Casimir inequalities for the spin-½ Heisenberg ladder with columnar dimerization

Each cell n ∈ ℤ has spins aₙ, bₙ, cₙ and dₙ of length ½ (ħ = 1), and

H = Σₙ [2 (aₙ·cₙ + bₙ·dₙ) + cₙ·aₙ₊₁ + dₙ·bₙ₊₁ + 4 (aₙ·bₙ + cₙ·dₙ)].

Bound the ground-state energy per cell, e, in exact rationals by adding angular momenta.

Bounds and percentage ranges are rounded outwards (lower ends down, upper ends up). The gap and percentages come from the printed bounds.

Averaged over n, let x = ⟨aₙ·cₙ + bₙ·dₙ⟩/2, y = ⟨cₙ·aₙ₊₁ + dₙ·bₙ₊₁⟩/2 and z = ⟨aₙ·bₙ + cₙ·dₙ⟩/2, so that e = 4x + 2y + 8z. A block here is two groups of spins, with one coupling inside each and one between them. The pairs in a group of total length A add up to [A(A + 1) − Σs(s + 1)]/2, and groups of lengths A ≥ B have a scalar product in [−B(A + 1), AB]. A block's lowest level, averaged over its images under the lattice's symmetries, is a linear inequality on the means, and a linear program combines these.

Single bonds give x ≥ −3/4, y ≥ −3/4 and z ≥ −3/4, so e ≥ −3 − 3/2 − 6 = −21/2 = −10.5.

Blocks of three spins:
- a₁·(b₁ + c₁) ≥ −½×(1 + 1), so x + z ≥ −1 (the last optimum had −3/2).
- c₁·(d₁ + a₂) ≥ −½×(1 + 1), so y + z ≥ −1 (was −3/2).
Then e = 4(x + z) + 2(y + z) + 2z ≥ −4 − 2 − 3/2 = −15/2 = −7.5. An optimal point is x = −1/4, y = −1/4, z = −3/4. Such blocks of four, five or six gain nothing in x, y and z alone.

All two-group blocks of up to six among seven consecutive spins (ordered a₁, b₁, c₁, d₁, a₂, …), with 11 unknowns, stay at −15/2.

From above, take products of blocks in which two groups at full length are coupled to their least total spin. The projection theorem gives the moments, and a bond between blocks has their product. Periods of 1 and 2 cells were searched.
- Single spins, repeated every cell: point a₁, d₁ up and b₁, c₁ down. Then x = −1/4, y = −1/4 and z = −1/4, so e ≤ −7/2 = −3.5.
- Pairs, repeated every cell: couple a₁ with b₁ to a singlet, so that ⟨a₁·b₁⟩ = −3/4; likewise c₁ with d₁. Then x = 0, y = 0 and z = −3/4, so e ≤ −6.
- Up to five spins: nothing lower was found.

Numerically, weighted clusters of 13 spins certify e ≥ −6.55887 (1 s for the best cluster tried), and a matrix-product state of bond dimension 32 certifies e ≤ −6.55795 (0.6 s). The gap between the rational bounds −15/2 and −6 is 1.50, about 23% of |e| ≈ 6.55795. By the numerical bounds, the rational lower bound's own error is 62 to 63% of that gap.

The matrix-product state has x = −0.244, y = −0.099 and z = −0.673 (uncertified). Its excess over −15/2 is the sum of each inequality's slack times its multiplier:

inequality | slack | multiplier | product
x + z ≥ −1 | 0.083 | 4 | 0.332
y + z ≥ −1 | 0.228 | 2 | 0.456
z ≥ −3/4 | 0.077 | 2 | 0.154

These products, from the rounded means, add up to 0.942.

With coupling J on the z bonds, e = 4x + 2y + 2Jz. Other blocks then matter too:
- c₁·(a₁ + a₂) ≥ −½×(1 + 1), so x + y ≥ −1.
- c₁·(a₁ + d₁ + a₂) ≥ −½×(3/2 + 1), so x + y + z ≥ −5/4.

J | optimal x, y, z | e ≥
0 to 2 | −3/4, −1/4, −1/4 | −7/2 − (1/2)J
2 to 8 | −1/4, −1/4, −3/4 | −3/2 − (3/2)J